Electrons at fillings 1/5, 4/11 and 3/5 of the lowest Landau level, with Yukawa repulsion

Spin-polarized electrons on the infinite plane are confined to the lowest Landau level, with ν particles per flux quantum. Lengths are in magnetic lengths ℓ, and energies in e²/ℓ. The pair potential is v(r) = exp(−0.8r)/r, with transform v̂(k) = 2π/√(k² + 0.64). We bound ε, the least interaction energy per particle less the uniform mean field, in this projected model.

Bounds are rounded outwards: lower ones and their terms down, and upper ones (the trial states' energies) up. Gaps and percentages come from the printed numbers.

The guiding centres Rⱼ have a structure factor s = ⟨|Σⱼ exp(ik·Rⱼ)|²⟩/N ≥ 0, averaged over angles and without the mean density's peak. Write x = k² and [f] = ∫s f exp(−x/2) dx. A particle has on average aₘ = 2ν − 2(−1)ᵐ + [Lₘ] ≥ 0 partners of relative angular momentum m, with Laguerre's Lₘ(x). The statistics make aₘ = 0 for even m. Pairs of holes can't be negative in number either, so aₘ ≥ 8 − 4/ν for odd m. With U = v̂/(4π), ε = ε₀ + [U]/2, where ε₀ = −½∫U exp(−x/2) dx = −0.365657, rounded down. Since s ≥ 0, any W ≤ U has [W] ≤ [U]. A certificate is a W whose moment the constraints bound from below. Interval arithmetic proves each inequality for all x > 0.

Those are the pair constraints. For three-fermion operators O, ⟨O†O + OO†⟩ ≥ 0 gives matrix conditions on the same unknowns. T2 is for a pair with odd m and a hole with angular momentum j about it, up to some m + j. Its diagonal is aₘ/4 + [ψ] ≥ 1, where ψ = 2(i!/(i + l)!) xˡ Lᵢ⁽ˡ⁾(x)² exp(−x/2), i = min(m, j) and l = |m − j|. T1 is for three particles, up to some total angular momentum, and starts with 3a₁ + a₃ ≥ 16 − 16/(3ν).

ν = 1/5.
W = 0.393L₀ + 0.067L₁ + 0.018L₂ + 0.005L₃ = 0.483 − 0.118x + 0.033x²/2 − 0.005x³/6 ≤ U

x | 0.5 | 1 | 1.8 | 4 | 7.6 | 10 | 15
U | 0.4683 | 0.3904 | 0.3201 | 0.2321 | 0.1742 | 0.1533 | 0.1264
W | 0.4280 | 0.3807 | 0.3192 | 0.2217 | 0.1734 | 0.1197 | −0.3870

So [W] = 0.678 − 0.966ν + 0.067a₁ + 0.005a₃, and ε ≥ −0.365657 + 0.242400 = −0.123257.

ν = 4/11. Use T2 for m = 1 and j = 2, with ψ = x(2 − x)² exp(−x/2). The optimum with pair constraints alone violates it, with a₁/4 + [ψ] = 0.971.
W = 0.3725L₀ + 0.05535L₁ + 0.0101L₂ + 0.0013L₃ + 0.0054ψ = 0.43925 − 0.07945x + 0.014x²/2 − 0.0013x³/6 + 0.0054ψ ≤ U

x | 0.5 | 1 | 2.6 | 4 | 6.7 | 10.1 | 15
U | 0.4683 | 0.3904 | 0.2778 | 0.2321 | 0.1846 | 0.1526 | 0.1264
W | 0.4060 | 0.3699 | 0.2776 | 0.2313 | 0.1840 | 0.1506 | 0.0988

So [W] ≥ 0.33957 + 0.0501a₁ + 0.0054(a₁/4 + [ψ] − 1) + 0.0013(3a₁ + a₃ − 4/3), and ε ≥ −0.36566 + 0.16978 = −0.19588.

ν = 3/5.
W = 0.372L₀ + 0.054L₁ + 0.012L₂ + 0.003L₃ = 0.441 − 0.087x + 0.021x²/2 − 0.003x³/6 ≤ U

x | 0.5 | 1 | 2 | 2.8 | 4 | 7.2 | 10 | 15
U | 0.4683 | 0.3904 | 0.3077 | 0.2696 | 0.2321 | 0.1786 | 0.1533 | 0.1264
W | 0.4001 | 0.3640 | 0.3050 | 0.2687 | 0.2290 | 0.1723 | 0.1210 | −0.1890

So [W] ≥ 0.20613 + 0.045(a₁ − 4/3) + 0.003(3a₁ + a₃ − 64/9), and ε ≥ −0.36566 + 0.10306 = −0.26260.

Upper bounds come from Hartree–Fock states. Uniform occupation gives νε₀, and each density wave adds its direct energy less its exchange. Laughlin's 1/p state has aₘ = 0 for m < p, so its energy is at most the largest that the constraints then allow. Each crystal starts as named and is iterated towards self-consistency, which changes its pattern where marked.

State | ν = 1/5 | ν = 4/11 | ν = 3/5
uniform occupation | −0.07313 | −0.1329 | −0.2193
stripes | −0.10524 (period 4.5) | −0.1689 (period 3.9) | −0.2427 (period 3.9)
triangular Wigner crystal | −0.11538 | −0.1779 | −0.2477 (of holes)
triangular crystal of 2-particle bubbles | −0.11057 (relaxed to a honeycomb) | −0.1588 | −0.2379 (of holes)
Laughlin fluid | −0.10799 (1/5) | – | –
domains of Laughlin's 1/3 and 2/3 | – | −0.1667 | −0.2361

Optimized lower bounds follow, first from the pair constraints up to a given m, and last with one group of them left out.

Constraints | ν = 1/5 | ν = 4/11 | ν = 3/5 | Time
s ≥ 0 alone | −0.36566 | −0.3657 | −0.3657 | –
m ≤ 1 | −0.13993 | −0.2021 | −0.2654 | 0.02 s
m ≤ 3 | −0.12259 | −0.1972 | −0.2635 | 0.03 s
m ≤ 5 | −0.11948 | −0.1966 | −0.2627 | 0.03 s
m ≤ 7 | −0.11904 | −0.1966 | −0.2627 | 0.06 s
m ≤ 11 | −0.11903 | −0.1961 | −0.2624 | 0.07 s
m ≤ 15 | −0.11897 | −0.1960 | −0.2624 | 0.08 s
m ≤ 19 | −0.11892 | −0.1960 | −0.2624 | 0.09 s
pairs and T1 to 15 | −0.11892 | −0.1955 | −0.2616 | 0.2 s
pairs and T2 to 4 | −0.11892 | −0.1958 | −0.2624 | 0.1 s
pairs and T2 to 10 | −0.11880 | −0.1928 | −0.2595 | 0.5 s
pairs and T1 to 15 and T2 to 16 | −0.11844 | −0.1926 | −0.2590 | 0.9 s
m ≤ 19 without the statistics' zeros | −0.11897 | −0.1970 | −0.2634 | –
m ≤ 19 without aₘ ≥ 0 | −0.17494 | −0.2140 | −0.2624 | –
m ≤ 19 without hole pairs | – | – | −0.2703 | –

With gaps relative to the best trial state's gain over uniform occupation:
At ν = 1/5, −0.11844 ≤ ε ≤ −0.11538 (7.2%); T1 and T2 close 14% of the gap that pairs leave.
At ν = 4/11, −0.1926 ≤ ε ≤ −0.1779 (33%); T1 and T2 close 19% of the gap that pairs leave.
At ν = 3/5, −0.2590 ≤ ε ≤ −0.2477 (40%); T1 and T2 close 23% of the gap that pairs leave.

The first amplitudes at the relaxations' optima are uncertified, and 0 means under 0.0005.

m | 1 | 3 | 5 | 7
pseudopotential Vₘ | 0.0941 | 0.0205 | 0.00747 | 0.00336
ν = 1/5: aₘ with pair constraints | 0 | 0 | 0 | 0.83
with T1 and T2 | 0 | 0 | 0.25 | 1.40
in the best trial state | 0.01 | 0.17 | 0.71 | 1.38
ν = 4/11: aₘ with pair constraints | 0 | 1.10 | 4.73 | 0.66
with T1 and T2 | 0 | 2.10 | 2.28 | 1.34
in the best trial state | 0.41 | 1.70 | 2.13 | 1.38
ν = 3/5: aₘ with pair constraints | 1.33 | 2.70 | 4.21 | 1.42
with T1 and T2 | 1.37 | 3.35 | 2.47 | 1.80
in the best trial state | 1.72 | 2.68 | 2.74 | 2.19